Second-order perturbation theory made rigorous: a lower bound on the ³P energy of Mo³⁴⁺

In Mo³⁴⁺, N = 8 electrons move around a fixed nucleus of charge Z = 42. In atomic units their nonrelativistic Hamiltonian is H = Σ h_i + Σ 1/r_ij, with h = −½∇² − Z/r and the second sum over the 28 pairs. We bound E, the lowest energy with total spin S = 1, orbital angular momentum L = 1 and even parity, in the continuum and not just in a basis set. H conserves those and the z components of S and L, so we fix them all. States and levels of H always mean those of this sector. Working is shown rounded, but the final bounds have been verified in interval arithmetic from the exact integrals. Bounds on E are rounded outwards, and the windows between them come from the printed numbers. Some other working uses unrounded values, so its last digits may not match, and a number printed as zero may only be small.

Shells and pairs
The levels of h are −Z²/2n², which is −882 for the K shell (1s) and −220.5 for the L shell (2s and 2p). Call everything orthogonal to them external, or X. There h ≥ −Z²/18 = −98.0. The lowest occupation of the shells is K²L⁶, with a one-electron energy of −(7/4)Z² = −3087. Its only ³P term comes from the configuration 1s² 2s² 2p⁴. Call it Φ. Here are the hydrogenic pair states ψ, with the mean number of pairs that Φ has in each. The last column is the squared norm of the part of ψ/r₁₂ in which both electrons are external.
pair | number | ⟨r₁₂⟩ | ⟨1/r₁₂⟩ | both external
1s² ¹S | 1 | 0.05208 | 26.25 | 338
1s2s ¹S | 1 | 0.1469 | 9.737 | 64.1
1s2s ³S | 3 | 0.1491 | 7.893 | 1.74
1s2p ¹P° | 2 | 0.1216 | 10.91 | 33.3
1s2p ³P° | 6 | 0.1281 | 9.481 | 7.73
2s² ¹S | 1 | 0.2015 | 6.316 | 14.9
2s2p ¹P° | 2 | 0.1602 | 8.039 | 22.6
2s2p ³P° | 6 | 0.2121 | 5.578 | 2.81
2p² ¹S | 1/3 | 0.1627 | 9.105 | 57.9
2p² ³P | 4 | 0.1719 | 6.891 | 6.36
2p² ¹D | 5/3 | 0.1682 | 7.777 | 22.7
The pairs 2s² ¹S and 2p² ¹S have the same symmetry. The element between them is 0.04494 for r₁₂.

The upper bound
Summed over the pairs, the repulsion is 26.25 + 9.737 + 3·7.893 + 2·10.91 + 6·9.481 + 6.316 + 2·8.039 + 6·5.578 + (1/3)·9.105 + 4·6.891 + (5/3)·7.777 = 237.8, so the hydrogenic state has the energy −2849.2. With Z − q in place of Z in its orbitals, it has −(7/4)(Z² − q²) + 5.662(Z − q). That is least at q = 1.62, and gives E ≤ −2853.7. Hydrogenic orbitals with the separate charges 41.6 for 1s, 40.1 for 2s and 38.7 for 2p, made orthogonal in order of n, give E ≤ −2856.3.

Floors under the other states
Bazley's inequality says that 1/r₁₂ ≥ Π(Π r₁₂ Π)⁻¹Π for any projector Π on pair states. For each pair we may choose Π according to where the other electrons are, since that commutes with everything that acts on the pair. Take Π to project on the KK, KL or LL pair states, whichever makes the number of K electrons 2. The resulting Hamiltonian conserves the occupation of the shells. With two K electrons, each pair within the K and L shells keeps a repulsion of 1/⟨r₁₂⟩. The exception is 2s² ¹S with 2p² ¹S, whose 2 × 2 matrix has to be inverted. That gives them 5.287 and 6.551, with −1.461 between them. All other pairs keep nothing.

In K²L⁵X, the K and L electrons must have spin 1/2 or 3/2. Of such terms, 1s² 2s² 2p³ ⁴S° keeps the least repulsion, 19.20 + 6.807 + 3·6.708 + (3/2)·8.222 + (9/2)·7.805 + 5.287 + (3/2)·6.244 + (9/2)·4.716 + 3·5.818 = 146.9. In the same way, each other occupation that occurs in the sector has a floor under its energy.
occupation | one-electron energy ≥ | lowest term | repulsion kept | floor
K²L⁵X | −2964.5 | 1s² 2s² 2p³ ⁴S° | 146.9 | −2817.6
K²L⁴X² | −2842.0 | 1s² 2s² 2p² with 1s² 2p⁴ ³P | 109.2 | −2732.8
KL⁶X | −2303.0 | – | 0 | −2303.0
KL⁵X² | −2180.5 | – | 0 | −2180.5
L⁷X | −1641.5 | – | 0 | −1641.5
L⁶X² | −1519.0 | – | 0 | −1519.0
Of the remaining occupations that symmetry doesn't rule out, K²L³X³ has the lowest floor, −2642.3.
Φ itself keeps a repulsion of 190.8, for an energy of −2896.2. So far, then, E ≥ −2896.2.

Treating Φ exactly
We needn't give up any repulsion in Φ. Let μ = ⟨Φ|H|Φ⟩ = −2849.2, and let R = (H − μ)Φ be the residual. Divide the states orthogonal to Φ into parts, such that H is at least the operator that equals μ + g_c on part c, and let w_c be the squared norm of R in that part. For a state aΦ + Σ χ_c, completing the square in each χ_c gives
⟨H − μ + x⟩ ≥ x|a|² + Σ [2 Re(a⟨χ_c|R⟩) + (x + g_c)|χ_c|²] ≥ [x − Σ w_c/(x + g_c)]|a|².
So E ≥ μ − x whenever every x + g_c is positive and x ≥ Σ w_c/(x + g_c). This is the Feshbach–Schur, or Löwdin, bound. Each gap g_c is a floor less μ.

Since Φ is an eigenstate of Σ h_i, R is just the part of (Σ 1/r_ij)Φ that is orthogonal to Φ. Its weight in K²L⁴X² is 14.9 + 2·22.6 + 6·2.81 + (1/3)·57.9 + 4·6.36 + (5/3)·22.7 = 160. Its weight in K²L⁵X can be estimated from the spherical mean Y(r) of the potential that an outer electron feels from the others. The external part of Y times its orbital has a squared norm of ⟨Y²⟩ less the part within K and L, which is 3006 − 2706 = 300 for 2s and 3521 − 3237 = 283 for 2p. That adds up to 1733 over the outer electrons, and with exchange and the other moves it is 1465. Its whole squared norm is the variance σ² = 2324, and the lowest gap is g = 31.6. Temple's inequality would give x = σ²/g = 73.5. Our inequality with a single part needs x(x + 31.6) = 2324, or x = 34.9. But not all of R lies at the lowest floor. With one part for each occupation, x = 26.9:
part | weight w | gap g | w/(x + g)
K²L⁵X | 1465 | 31.6 | 25.0
K²L⁴X² | 160 | 116.4 | 1.1
KL⁶X | 175 | 546.2 | 0.3
KL⁵X² | 182 | 668.7 | 0.3
L⁷X | 4.49 | 1208 | 0.0
L⁶X² | 338 | 1330 | 0.2

Step 1
We can divide a part further by the hydrogenic shell n of its external electrons, counting the continuum as n = ∞. Beyond shell n, each has h ≥ −Z²/2(n + 1)². At each step we try separating the next shell wherever we can, as far as n = 4 for one external electron and n = 3 for two.

Fixing the angular momentum l of a lone external electron fixes the parity of the others and limits their L, which can rule out their lowest term. In each part of K²L⁵X that isn't yet divided by l, we try separating the l with the most weight among those that would raise the floor.

The Hamiltonian H′ behind the floors discards D = H − H′ ≥ 0, whose mean in Φ is Δ = 237.8 − 190.8 = 47.0. With P = |Φ⟩⟨Φ|, our bound amounts to dropping (1 − P)D(1 − P). If we drop (1 − τP)D(1 − τP) instead, R is multiplied by τ, and Φ loses (1 − τ)²Δ. Writing s = Σ w_c/(x + g_c), the condition becomes x ≥ (1 − τ)²Δ + τ²s, which at the best τ is x ≥ sΔ/(s + Δ).

Of the seven divisions that we try, we list the best two.
try | x falls by
separate n = 3 in K²L⁵X | 5.4
separate l = 0 in K²L⁵X | 0.3
use the discarded repulsion | 8.2
So we use the discarded repulsion. Then x = 18.7, with s = 31.1.

Step 2
Of the seven divisions that we try, we list the best three.
try | x falls by
separate n = 3 in K²L⁵X | 3.1
separate l = 0 in K²L⁵X | 0.2
separate n = 3 in K²L⁴X² | 0.1
So we separate n = 3 in K²L⁵X. Then x = 15.7, with:
part | weight w | gap g | w/(x + g)
K²L⁵X with n = 3 for X | 519 | 31.6 | 11.0
K²L⁵X with n ≥ 4 for X | 946 | 74.5 | 10.5

Step 3
The floors don't need any repulsion in Φ. So where Π would put a pair's electron back in the L shell to make K²L⁶, we can instead project on pairs with that electron in shell n = 3. The largest eigenvalue of r₁₂ is under 13.62/Z with a K partner and 16.81/Z with an L partner, so that shell's floor in K²L⁵X rises by 42(2/13.62 + 5/16.81) = 18.7. But Φ then keeps only its KK repulsion, so Δ grows to 218.6.

Of the eight divisions that we try, we list the best three.
try | x falls by
separate l = 0 in K²L⁵X with n = 3 for X | 0.1
separate n = 4 in K²L⁵X | 0.6
separate n = 3 in K²L⁴X² | 0.2
let the n = 3 electron of K²L⁵X feel the repulsion | −2.5
So we separate n = 4 in K²L⁵X. Then x = 15.0, with:
part | weight w | gap g | w/(x + g)
K²L⁵X with n = 4 for X | 144 | 74.5 | 1.6
K²L⁵X with n ≥ 5 for X | 803 | 94.3 | 7.3

Step 4
Of the eight divisions that we try, we list the best three.
try | x falls by
separate l = 0 in K²L⁵X with n = 3 for X | 0.1
separate l = 0 in K²L⁵X with n ≥ 5 for X | 0.0
separate n = 3 in K²L⁴X² | 0.2
let the n = 3 electron of K²L⁵X feel the repulsion | −2.0
We keep a try only if it lowers x by at least 0.2, before rounding. Here none does, so we stop.

The proof
Take x = 15.1. The lowest gap of any state is 31.6, so every x + g_c is positive, and Σ w_c/(x + g_c) = 518.68/46.712 + 143.62/89.587 + 802.53/109.43 + 159.51/131.48 + 174.55/561.30 + 182.38/683.80 + 4.4877/1222.8 + 337.95/1345.3 = 22.09. With Δ = 46.96, that makes sΔ/(s + Δ) = 15.02 ≤ x. So E ≥ μ − 15.1, with μ ≥ −2849.3.

Result
−2864.4 ≤ E ≤ −2856.3. The window of 8.1 is 3.4% of the hydrogenic state's repulsion, where Bazley's inequality alone left 39.9.